Bounds on the charge dispersion of a superconducting island with Josephson energy −10 cos φ − 0.2 cos 2φ

A superconducting island has H = 4(n − g)² + V in units of its charging energy e²/2C, with V = −10 cos φ − 0.2 cos 2φ. The phase φ has period 2π, and n = −i d/dφ counts Cooper pairs, with no cut-off. The offset charge is g. V has a local minimum of −10.2 at φ = 0; a local maximum of 9.80 at φ = π. Bound the charge dispersion, Δ, which is the ground energy at g = ½ minus that at g = 0.

Bounds, including derived ones, are rounded outwards (lower ones down, upper ones up). Percentages and the relative width of Δ's interval come from the printed numbers.

Gauging g away makes ψ periodic at g = 0 and antiperiodic at g = ½. Let E₀ be the lowest periodic level, and E₊ and E₋ the lowest even and odd antiperiodic ones, so that Δ = min(E₊, E₋) − E₀. In z = cos φ, V = −0.4z² − 10z + 0.2. Each of these states has the sign of a known function G, so μₜ = ∫zᵗ Gψ dφ are moments of a positive measure (Handy and Bessis). Write (H − E)Gh = GR, with primes for d/dz. Then ∫GRψ = 0 for h = zᵗ is their recursion, and their Hankel minors are nonnegative.
For E₀, with G = 1 and μ₀ = 1:
  R = (4z² − 4)h″ + 4zh′ + (−0.4z² − 10z + 0.2 − E)h
  −0.4μₜ₊₂ − 10μₜ₊₁ + [0.2(20t² + 1) − E]μₜ − 4t(t − 1)μₜ₋₂ = 0
  μ₂ = 0.5 − 2.5E − 25μ₁
  μ₃ = −12.5 + 62.5E + 635.5μ₁ − 2.5Eμ₁
  μ₄ = 312.75 − 1665E + 6.25E² − 16900μ₁ + 125Eμ₁
  μ₂ − μ₁² = 0.5 − 2.5E − 25μ₁ − μ₁² ≥ 0
For E₊, with G = cos(φ/2) and μ₀ = 1:
  R = (4z² − 4)h″ + (8z − 4)h′ + (−0.4z² − 10z + 1.2 − E)h
  −0.4μₜ₊₂ − 10μₜ₊₁ + [0.4(10t² + 10t + 3) − E]μₜ − 4tμₜ₋₁ − 4t(t − 1)μₜ₋₂ = 0
  μ₂ = 3 − 2.5E − 25μ₁
  μ₃ = −85 + 62.5E + 648μ₁ − 2.5Eμ₁
  μ₄ = 2294 − 1727.5E + 6.25E² − 17795μ₁ + 125Eμ₁
  μ₂ − μ₁² = 3 − 2.5E − 25μ₁ − μ₁² ≥ 0
For E₋, with G = sin(φ/2) and μ₀ = 1:
  R = (4z² − 4)h″ + (8z + 4)h′ + (−0.4z² − 10z + 1.2 − E)h
  −0.4μₜ₊₂ − 10μₜ₊₁ + [0.4(10t² + 10t + 3) − E]μₜ + 4tμₜ₋₁ − 4t(t − 1)μₜ₋₂ = 0
  μ₂ = 3 − 2.5E − 25μ₁
  μ₃ = −65 + 62.5E + 648μ₁ − 2.5Eμ₁
  μ₄ = 1794 − 1727.5E + 6.25E² − 17755μ₁ + 125Eμ₁
  μ₂ − μ₁² = 3 − 2.5E − 25μ₁ − μ₁² ≥ 0

An h with R > 0 contradicts this, and so excludes E. For G = 1 and E = −5.877,
  h = z⁶ + 200z⁵ + 1600z⁴ + 9400z³ + 35400z² + 68700z + 46640
  h′ = 6z⁵ + 1000z⁴ + 6400z³ + 28200z² + 70800z + 68700
  h″ = 30z⁴ + 4000z³ + 19200z² + 56400z + 70800
  R = −0.4z⁸ − 90z⁷ − 2489.923z⁶ + 1455.4z⁵ + 3843.2z⁴ − 1956.2z³ − 930.2z² + 289.9z + 231.28
R is positive for −1 < z < 1, with minimum 140 at z ≈ 0.565. As h > 0 too, the local energy E + R/h exceeds E, and E₀ > −5.877 (Barta).
For G = 1 and E = −5.872,
  h = −z⁶ − 200z⁵ − 1600z⁴ − 9500z³ − 35700z² − 69300z − 46990
  h′ = −6z⁵ − 1000z⁴ − 6400z³ − 28500z² − 71400z − 69300
  h″ = −30z⁴ − 4000z³ − 19200z² − 57000z − 71400
  R = 0.4z⁸ + 90z⁷ + 2489.928z⁶ − 1414.4z⁵ − 2715.2z⁴ + 1036z³ + 625.6z² − 89.6z + 276.72
R is positive for −1 < z < 1, with minimum 160 at z ≈ −0.717. Here h < 0, so the local energy E + R/h is below E, and E₀ < −5.872.
For G = cos(φ/2) and E = −5.868,
  h = z⁴ + 6z³ + 28z² + 73z + 73.25
  h′ = 4z³ + 18z² + 56z + 73
  h″ = 12z² + 36z + 56
  R = −0.4z⁶ − 12.4z⁵ + 15.868z⁴ + 5.208z³ − 9.396z² − 0.536z + 1.731
R is positive for −1 < z < 1. Also h > 0, so E₊ > −5.868.
For G = cos(φ/2) and E = −5.862,
  h = −z⁴ − 6z³ − 27.8z² − 73z − 72.75
  h′ = −4z³ − 18z² − 55.6z − 73
  h″ = −12z² − 36z − 55.6
  R = 0.4z⁶ + 12.4z⁵ − 15.942z⁴ − 7.172z³ + 15.5764z² − 5.626z + 0.6395
R is positive for −1 < z < 1, with minimum 0.032 at z ≈ 0.874. Here h < 0, so the local energy E + R/h is below E, and E₊ < −5.862.
Together these prove 0.004 < E₊ − E₀ < 0.015. The table has the best bounds found as more moments are used, each with an exactly checked h. Diagonalization guides the search for E.

moments up to | E₀ | E₊ | E₋ | Δ | seconds
z⁴ | [−6.5, −4.9] | [−6.08, −5.47] | [0.5, 2.9] | ≤ 1.03 | 0.07
z⁶ | [−5.882, −5.866] | [−5.8666, −5.8626] | [1.918, 1.940] | ≤ 0.0194 | 0.08
z⁸ | [−5.874486, −5.874442] | [−5.8649474, −5.8649391] | [1.930769, 1.930821] | [0.0094946, 0.0095469] | 0.1
z¹⁰ | [−5.87446398, −5.87446392] | [−5.86494380, −5.86494378] | [1.93079804, 1.93079811] | [0.00952012, 0.00952020] | 0.1

The last interval for Δ has a width of 8.4×10⁻⁶ times its midpoint. At g = ½ the ground state is even about φ = 0 in this gauge, and the first excitation energy lies in [7.79574182, 7.79574191].

The same method gives Δ as the capacitance is scaled, with V and the unit of energy kept. The semiclassical estimate is 2ω exp(−S)/√(eπ), where ω is a well's harmonic quantum and S the action under the barrier at ω/2 above the minimum.

factor | Δ | ω | S | estimate | against the nearer bound
0.5 | [0.1504195, 0.1504246] | 13.15 | 3.822 | 0.197 | 31% above
1 | [0.00952012, 0.00952020] | 9.295 | 6.318 | 0.0115 | 21% above
2 | [0.0001957830, 0.0001957849] | 6.573 | 9.910 | 2.23×10⁻⁴ | 14% above
3 | [0.0000101070, 0.0000101097] | 5.367 | 12.694 | 1.13×10⁻⁵ | 12% above